A one-dimensional mixture of four Bose gases and one Fermi gas with contact repulsion

Spinless particles fill an infinite line, with ħ = 1, total density 1 and pair potentials λc δ(x − x′). We bound the ground-state energy per particle, E, at λ = 0.02, 0.1, 1 and 2.

Species | Density | Mass | c with A | c with B | c with C | c with D | c with E
A (boson) | 0.1 | 1 | 2 | 1 | 0 | 1 | 0
B (boson) | 0.1 | 2 | 1 | 8 | 8 | 0 | 4
C (boson) | 0.5 | 2 | 0 | 8 | 8 | 1 | 0
D (boson) | 0.1 | 2 | 1 | 0 | 1 | 3 | 3
E (fermion) | 0.2 | 2 | 0 | 4 | 0 | 3 | –

Bounds on E and e(γ) are rounded outwards (lower ones down, upper ones up). Gaps come from the printed numbers.

A Lieb–Liniger gas of density n, inverse mass μ and coupling g has the energy density μn³e(γ)/2, with γ = g/(μn). Here e rises from γ at weak coupling to π²/3, and is enclosed from its integral equation, at the unrounded γ. The lowest state of any symmetry is bosonic, so this is a lower bound for any set of species that share μ and g. Split H into such pieces, where the μ's of those that hold a species add to at most its 1/mass, and the g's of those that hold a pair to at most its λc. The pieces' energies add to a lower bound. Like fermions never meet, so their coupling counts as ∞.

λ | Piece | n | μ | g | γ | e(γ) ≥ | Energy
0.02 | AB | 0.2 | 0.058 | 0.0097 | 0.836 | 0.5562 | 0.000129
0.02 | AD | 0.2 | 0.42 | 0.02 | 0.238 | 0.1924 | 0.000323
0.02 | BC | 0.6 | 0.435 | 0.14 | 0.536 | 0.3881 | 0.018233
0.02 | BE | 0.3 | 0.0065 | 0.0103 | 5.28 | 1.814 | 0.000159
0.02 | CD | 0.6 | 0.0648 | 0.02 | 0.514 | 0.3747 | 0.002622
0.02 | DE | 0.3 | 0.0126 | 0.02 | 5.29 | 1.815 | 0.000309
0.02 | A | 0.1 | 0.522 | 0.0103 | 0.197 | 0.1626 | 0.000042
0.02 | E | 0.2 | 0.4809 | ∞ | ∞ | 3.289 | 0.006327
So E ≥ 0.02814. Unused coupling: AB 0.0103, BC 0.02, BE 0.0697, DE 0.04.
0.1 | AD | 0.2 | 0.38 | 0.1 | 1.32 | 0.7847 | 0.00119
0.1 | BC | 0.6 | 0.44 | 0.7 | 2.65 | 1.256 | 0.05969
0.1 | BE | 0.3 | 0.058 | 0.0988 | 5.68 | 1.873 | 0.00147
0.1 | CD | 0.6 | 0.06 | 0.1 | 2.78 | 1.292 | 0.00837
0.1 | DE | 0.3 | 0.0588 | 0.1 | 5.67 | 1.872 | 0.00149
0.1 | A | 0.1 | 0.62 | 0.1 | 1.61 | 0.9074 | 0.00028
0.1 | B | 0.1 | 0.002 | 0.0012 | 6.00 | 1.918 | 2×10⁻⁶
0.1 | E | 0.2 | 0.3832 | ∞ | ∞ | 3.289 | 0.00504
So E ≥ 0.0775. Unused coupling: AB 0.1, BC 0.1, BE 0.3012, DE 0.2.
1 | BC | 0.6 | 0.5 | 8 | 26.7 | 2.849 | 0.15385
1 | DE | 0.3 | 0.5 | 3 | 20.0 | 2.724 | 0.01839
1 | A | 0.1 | 1 | 2 | 20.0 | 2.724 | 0.00136
So E ≥ 0.1736. Unused coupling: AB 1, AD 1, BE 4, CD 1.
2 | BC | 0.6 | 0.5 | 16 | 53.3 | 3.0567 | 0.16506
2 | DE | 0.3 | 0.5 | 6 | 40.0 | 2.9848 | 0.02015
2 | A | 0.1 | 1 | 4 | 40.0 | 2.9848 | 0.00149
So E ≥ 0.1867. Unused coupling: AB 2, AD 2, BE 8, CD 2.

From above, a group of species shares one Lieb–Liniger wavefunction, with μ averaged over its particles and g over its pairs. Groups that overlap are independent, and add the mean field λc n n′ for each two of their species. Separate domains divide the line; n is then the density inside one, and its energy is weighted by its share.

λ | Group | Domain (share) | n | μ | g | γ | e(γ) ≤ | Energy
0.02 | A | 1 (0.85) | 2/17 | 1 | 0.04 | 0.340 | 0.2634 | 0.000182
0.02 | C | 1 (0.85) | 10/17 | 0.5 | 0.16 | 0.544 | 0.3927 | 0.016985
0.02 | E | 1 (0.85) | 4/17 | 0.5 | ∞ | ∞ | 3.290 | 0.009107
0.02 | B | 2 (0.15) | 2/3 | 0.5 | 0.16 | 0.480 | 0.3537 | 0.003930
0.02 | D | 2 (0.15) | 2/3 | 0.5 | 0.06 | 0.180 | 0.1497 | 0.001663
So E ≤ 0.03187.
0.1 | A | 1 (0.82) | 5/41 | 1 | 0.2 | 1.64 | 0.9182 | 0.00068
0.1 | C | 1 (0.82) | 25/41 | 0.5 | 0.8 | 2.62 | 1.249 | 0.05805
0.1 | E | 1 (0.82) | 10/41 | 0.5 | ∞ | ∞ | 3.290 | 0.00979
0.1 | B | 2 (0.18) | 5/9 | 0.5 | 0.8 | 2.88 | 1.321 | 0.01019
0.1 | D | 2 (0.18) | 5/9 | 0.5 | 0.3 | 1.08 | 0.6778 | 0.00523
So E ≤ 0.0840.
1 | A | 1 (0.81) | 10/81 | 1 | 2 | 16.2 | 2.6155 | 0.00199
1 | C | 1 (0.81) | 50/81 | 0.5 | 8 | 25.9 | 2.8382 | 0.13518
1 | E | 1 (0.81) | 20/81 | 0.5 | ∞ | ∞ | 3.2899 | 0.01003
1 | B | 2 (0.19) | 10/19 | 0.5 | 8 | 30.4 | 2.8981 | 0.02007
1 | D | 2 (0.19) | 10/19 | 0.5 | 3 | 11.4 | 2.4010 | 0.01663
So E ≤ 0.1839.
2 | A | 1 (0.81) | 10/81 | 1 | 4 | 32.4 | 2.9200 | 0.00223
2 | C | 1 (0.81) | 50/81 | 0.5 | 16 | 51.8 | 3.0505 | 0.14530
2 | E | 1 (0.81) | 20/81 | 0.5 | ∞ | ∞ | 3.2899 | 0.01003
2 | B | 2 (0.19) | 10/19 | 0.5 | 16 | 60.8 | 3.0840 | 0.02136
2 | D | 2 (0.19) | 10/19 | 0.5 | 6 | 22.8 | 2.7846 | 0.01928
So E ≤ 0.1982.

Method | λ = 0.02 | λ = 0.1 | λ = 1 | λ = 2
E ≥, pieces of one species (0.04 s per λ) | 0.02129 | 0.0520 | 0.1006 | 0.1063
E ≥, pieces of up to two species (0.1 s) | 0.02814 | 0.0775 | 0.1736 | 0.1867
E ≥, pieces of up to three species (0.1 s) | 0.02814 | 0.0775 | 0.1736 | 0.1867
E ≥, pieces of up to four species (0.1 s) | 0.02814 | 0.0775 | 0.1736 | 0.1867
E ≥, pieces of up to five species (0.1 s) | 0.02814 | 0.0775 | 0.1736 | 0.1867
E ≤, all independent | 0.03350 | 0.1131 | 0.7107 | 1.3264
E ≤, one group | 0.90472 | 0.9048 | 0.9048 | 0.9048
E ≤, all apart | 0.09294 | 0.2451 | 0.6426 | 0.7387
E ≤, best grouping | 0.03187 | 0.0840 | 0.1839 | 0.1982
best gap/upper bound | 12% | 7.7% | 5.6% | 5.8%